Particular solutions in a convex triangle

The vertices are A(0, 0), B(7, 1) and C(2, 4), anticlockwise. Enclose the lowest eigenvalues of the continuum −∇² with hard walls.

Bounds are rounded outwards (lower ones down, upper ones up), and the relative error ε is rounded up.

In polar coordinates about a corner, with θ = 0 on the next side and continuous across the polygon, write [ν] = J_ν(1.38r) sin νθ. If ν is a multiple of 180°/angle, this vanishes on both adjacent sides. The sum u of the terms below solves −∇²u = 1.38²u exactly, and is fitted to be small on the walls. Every fit starts from an accurate finite-element estimate of the level.

corner | angle | terms | r, θ at (2.5, 2) | value there
A | 55.30° | 0.48[3.255] + 0.23[6.509] | 3.202, 30.5° | 0.197
B | 39.09° | 0.01[4.604] | 4.610, 18.4° | 0.004
C | 85.60° | 1.74[2.103] − 0.26[4.206] + 0.8[6.308] + 0.76[8.411] | 2.062, 40.6° | 0.800

side | u at its midpoint, corner by corner | proved bound on its size along the side
AB | −0.0064 | 0.012
BC | −0.0029 | 0.0043
CA | −0.00022 | 0.00096

On the disc of radius 1.3 about (2.5, 2), the angular mean of u is 1.001 J₀(1.38r), whose square integrates to 1.001²π×1.3²(J₀² + J₁²), with J₀ = 0.343 and J₁ = 0.581 at the rim. So ‖u‖ ≥ 1.55. Then ε = (wall maximum)√area/‖u‖ ≤ 0.012√13/1.55 ≤ 0.028, and Moler–Payne puts a level between 1.38²/(1 ± ε), in [1.85, 1.96]. It is λ₁, since finite elements prove λ₂ ≥ 3.74. Longer sums, with the wavenumber refitted, give:

terms | relative error ε | lower | upper | time
8 | 0.012 | 1.870 | 1.917 | 30 ms
16 | 0.00049 | 1.8926 | 1.8946 | 50 ms
24 | 7.5×10⁻⁵ | 1.89347 | 1.89376 | 90 ms
32 | 2.8×10⁻⁵ | 1.89355 | 1.89367 | 0.1 s
40 | 9.1×10⁻⁶ | 1.893595 | 1.893630 | 0.2 s
48 | 4.0×10⁻⁶ | 1.893604 | 1.893621 | 0.2 s

With one corner left out and all 24 terms placed at the others, ε is 0.00075 without C (ν = 2.103), 2.8×10⁻⁵ without B (ν = 4.604) and 1.6×10⁻⁵ without A (ν = 3.255).

Higher levels are enclosed in the same way, and numbered by finite-element bounds on their neighbours.

level | the one before ≤ | the next ≥ | ε, 48 terms | enclosure
2 | 1.90 | 4.91 | 1.4×10⁻⁵ | 3.78116 to 3.78127
3 | 3.79 | 6.18 | 2.5×10⁻⁵ | 4.97847 to 4.97873
4 | 4.98 | 7.69 | 2.4×10⁻⁵ | 6.28948 to 6.28979